Torsional levels of 3-phenylfuran

Let φ be the C–C–C–C(also bonded to H and O) dihedral angle of 3-phenylfuran (SMILES c1ccc(-c2ccoc2)cc1). In cm⁻¹, on 2π-periodic functions,

H = −F d²/dφ² + V, F = 0.503, V = 270 − 290 cos 2φ + 180 cos 4φ + 31 cos 6φ + 6 cos 8φ.

V was fitted to MP2/def2-TZVP energies along a relaxed scan (rms error 2 cm⁻¹), and F to the inverse reduced moment of inertia; the rounded numbers define H. Let E₀ < E₁ < … be the levels whose states are even in φ and have period π. Bound the ground level E₀ and the spacings above it, and find what they prove about the shape of 3-phenylfuran. All claims are about this model, not about experiment.

Bounds, including derived ones, the tabulated min U and any figure marked "at least" or "at most", are rounded outwards (lower ones down, upper ones up). Percentages come from the printed numbers.

Between 0° and 90°, V peaks at 0° (197.0) and 90° (715.0). The well at 31° has V = 0.057 and V″ = 3431.47, so its harmonic quantum is √(2·0.503·3431.47) = 58.754 and its harmonic ground level 29.434.

For any S(φ), Barta's inequality with exp S gives E₀ ≥ min U, where U = V − 0.503(S″ + S′²). A cosine series S makes U a polynomial in cos 2φ, whose minimum is checked by Sturm's theorem.

S = 6.94 cos 2φ − 3.57 cos 4φ gives U ≈ 170.26 − 176.34 cos 2φ + 199.72 cos 4φ − 68.70 cos 6φ + 57.29 cos 8φ, with the minima 22.25 at 30° and 22.42 at 51°.

S = 2.93 cos 2φ − 1.747 cos 4φ − 0.938 cos 6φ gives a U with the minima 26.84 at 27° and 26.85 at 37°.

S = 7.2667 cos 2φ − 4.6078 cos 4φ + 0.206 cos 6φ − 0.342 cos 8φ gives a U with the minima 27.730 at 26°, 27.733 at 36° and 27.728 at 62°.

cosines in S | best min U found | distance to the upper bound 28.665676, relative to the zero-point energy 28.6 | time
1 | 0.0 | 100% | 80 ms
2 | 22.2 | 23% | 100 ms
3 | 26.8 | 6.5% | 200 ms
4 | 27.72 | 3.3% | 200 ms
6 | 28.44 | 0.79% | 300 ms
8 | 28.600 | 0.23% | 400 ms
12 | 28.654 | 0.041% | 1.0 s

Excited levels need another argument. Keep cos mφ for even m ≤ M. Within the omitted waves H ≥ 0.503m², and only the first 4 of them couple back, so a finite matrix bounds every level from below. That floor passes E₁ only from m ≈ √(84.09/0.503) = 12.9. The upper ends are Ritz values, and the results after this table use M = 42.

M | E₀ | E₁ | time
6 | [−64, 48] | [14, 161] | 5 ms
12 | [−5, 31] | [32, 102] | 7 ms
18 | [28.58, 28.72] | [75, 86] | 8 ms
24 | [28.6653, 28.6665] | [84.03, 84.14] | 10 ms
30 | [28.665673, 28.665683] | [84.08739, 84.08810] | 10 ms
36 | [28.665675, 28.665676] | [84.087676, 84.087679] | 20 ms
42 | [28.665675, 28.665676] | [84.087676, 84.087677] | 20 ms

In this table Barta's bound with 4 cosines is passed at M = 18. The lowest harmonic level, 29.434, is too high by at least 0.76.

With E₁ in [84.087676, 84.087677], the spacing E₁ − E₀ is 55.422 to 55.423. The same truncation works in the other sectors, where the bounds are subtracted before rounding. Among sin mφ with even m, the lowest level is 0.00035394 to 0.00035395 above E₀. Among cos mφ with odd m, the lowest level is at most 5×10⁻¹⁰ above E₀. Among sin mφ with odd m, the lowest level is 0.00035394 to 0.00035395 above E₀. E₀ is about 168.3 below the lowest peak, at 0°.

Gaps and ratios use the printed bounds unless stated. Intermediate decimals and uncertified values are each rounded from full precision.